Stretching zero-point energy of propiolamide

Consider the 7 bonds of propiolamide (SMILES C#CC(N)=O), leaving out all other motion: 1 is C–C (1.470 Å, a = 1.89 Å⁻¹); 2 is C–C (1.212 Å, a = 1.89 Å⁻¹); 3 is C–O (1.215 Å, a = 2.23 Å⁻¹); 4 is C–N (1.364 Å, a = 2.04 Å⁻¹); 5 is C–H (1.075 Å, a = 1.87 Å⁻¹); 6 is N–H (1.014 Å, a = 2.11 Å⁻¹); 7 is N–H (1.011 Å, a = 2.12 Å⁻¹). With Δrᵢ a bond's extension and aᵢ its Morse parameter, let xᵢ = aᵢΔrᵢ ∈ ℝ, pᵢ = −i∂/∂xᵢ and yᵢ = 1 − exp(−xᵢ). Wilson's kinetic matrix and B3LYP/def2-SVP force constants, rounded and without couplings under 0.4%, give symmetric matrices g and f. In cm⁻¹, H = p·gp + y·fy, with

p·gp = 10(p₁² + p₂²) + 12.2p₃² + 10.9p₄² + 63.4p₅² + 79.8p₆² + 80.6p₇² − 10p₁p₂ − 6.3p₁p₃ − 4.4p₁p₄ − 9.9p₂p₅ − 7.1p₃p₄ − 4.9p₄p₆ − 5.5p₄p₇ − 5.3p₆p₇,
y·fy = 35400y₁² + 120000y₂² + 66600y₃² + 44300y₄² + 46100y₅² + 41900y₆² + 41800y₇² + 1000y₁y₂ + 12000y₁y₃ + 7700y₁y₄ − 1400y₂y₅ + 13000y₃y₄ + 970y₄y₆ + 390y₄y₇ − 620y₆y₇.

Bound its lowest eigenvalue E. All claims are about this model, not about experiment.

Bounds, including any figure marked "at least", are rounded outwards (lower ones down, upper ones up); within lower bounds, ε and d·η/2 are rounded up, and the bonds' energies down. The percentages below come from the printed numbers.

Uncoupled, each bond would be a Morse oscillator with energy √(gᵢᵢfᵢᵢ) − gᵢᵢ/4, in all 592.479 + 1092.945 + 898.349 + 692.163 + 1693.752 + 1808.607 + 1815.355 = 8593.650. Since |2gᵢⱼpᵢpⱼ| ≤ ε(gᵢᵢpᵢ² + gⱼⱼpⱼ²) for ε = |gᵢⱼ|/√(gᵢᵢgⱼⱼ), and likewise for f, paying for the cross terms leaves the shares (0.003, 0.303, 0.406, 0.304, 0.803, 0.882, 0.873) of the gᵢᵢ and (0.77, 0.982, 0.756, 0.765, 0.99, 0.98, 0.987) of the fᵢᵢ. So E ≥ 28.58 + 596.78 + 498.15 + 334.27 + 1511.57 + 1682.43 + 1686.21 = 6337.99, and with one quantum in bond 1 the next level is at least 6395.13.

Completing a square with any vector field F(x) gives p·gp ≥ div F − F·g⁻¹F. Take F = N(y − η) for a matrix N with diagonal d, so that div F = Σdᵢ(1 − yᵢ), and put η = f⁻¹d/2. What remains is a quadratic form, and

E ≥ tr N − d·η/2 whenever f − Nᵀg⁻¹N ⪰ 0.

For N = diag(219, 584.2, 584.9, 385.7, 1522, 1724.5, 1720.5) that matrix has the pivots 26800, 63100, 25500, 23800, 3180, 3170, 2.03, and E ≥ 6740.8 − 50.99. The choice N = √(gf) makes the matrix vanish. Its trace is half the sum of the harmonic frequencies 820.9, 1323.6, 1812.5, 2214.5, 3470.4, 3592.0, 3738.3, which before their rounding is at least 8486.12. It has d = (522.23, 1067.30, 870.35, 659.09, 1704.77, 1827.74, 1834.64) and η = (0.00576, 0.00453, 0.00545, 0.00580, 0.0186, 0.0219, 0.0221), whose unrounded values give d·η/2 ≤ 64.30.

From above, take the product of exp(−bᵢ(1 − mᵢ)xᵢ + bᵢyᵢ), with b = (59.5, 109.5, 73.89, 63.75, 26.97, 22.91, 22.77) and means ⟨y⟩ = m = (0.00673, 0.00464, 0.00557, 0.0061, 0.0186, 0.0219, 0.0221). Its energy is 4264.48 (kinetic) + 4265.14 (variances) + 65.36 (m·fm). Ritz's method multiplies it by polynomials in y. Each distance below is to the best opposite bound, 8421.82 or 8422.39, relative to the anharmonic correction 64.30.

method | bound | distance | time
N diagonal | ≥ 6689.81 | 2690% | 40 ms
N on bonds that meet (23 entries) | ≥ 8384.2 | 59% | 50 ms
N full (49 entries) | ≥ 8421.82 | 0.89% | 30 ms
degree 0 (1 function) | ≤ 8595.0 | 269% | 40 ms
degree 2 (36 functions) | ≤ 8442.8 | 33% | 40 ms
degree 4 (330 functions) | ≤ 8425.2 | 5.3% | 70 ms
degree 6 (1716 functions) | ≤ 8422.76 | 1.5% | 100 ms
degree 8 (6435 functions) | ≤ 8422.39 | 0.89% | 400 ms

Temple's inequality cannot start, since 6395.13 is 2030 below the trial energy. So 8421.82 ≤ E ≤ 8422.39 for propiolamide, and the uncoupled value is too high by at least 170.

Forcing some entries of N to zero, and maximizing its trace again, shows what the 5 kinds of pair with the largest |NᵢⱼNⱼᵢ| are worth; the loss is the fall in the lower bound. Couplings are relative to the geometric mean of the diagonal, and the correlation of the y's is the Ritz state's.

pairs | bonds | in g | in f | correlation | loss
(1,2) | C–C, C–C | −0.500 | 0.008 | −0.271 | 410
(2,5) | C–C, C–H | −0.197 | −0.009 | −0.094 | 250
(3,4) | C–O, C–N | −0.308 | 0.120 | −0.213 | 170
(1,3) | C–C, C–O | −0.285 | 0.124 | −0.212 | 130
(1,4) | C–C, C–N | −0.211 | 0.097 | −0.172 | 100

For other masses, recalculate the full N, and the Ritz value at degree 8 with b and m adapted to the new g. A deuteron on bond 5 makes g₅₅ = 34.18 and 7964.83 ≤ E ≤ 7965.45. A deuteron on bond 6 makes g₆₆ = 42.59 and 7936.56 ≤ E ≤ 7937.14. A deuteron on bond 7 makes g₇₇ = 43.04 and 7934.86 ≤ E ≤ 7935.44. In this model deuterium therefore prefers bond 7 (N–H), by at least 1.1 cm⁻¹.

Gaps and ratios use the printed bounds unless stated. Intermediate decimals and uncertified values are each rounded from full precision. The final lower bound is that of the full N, kept to eight decimals.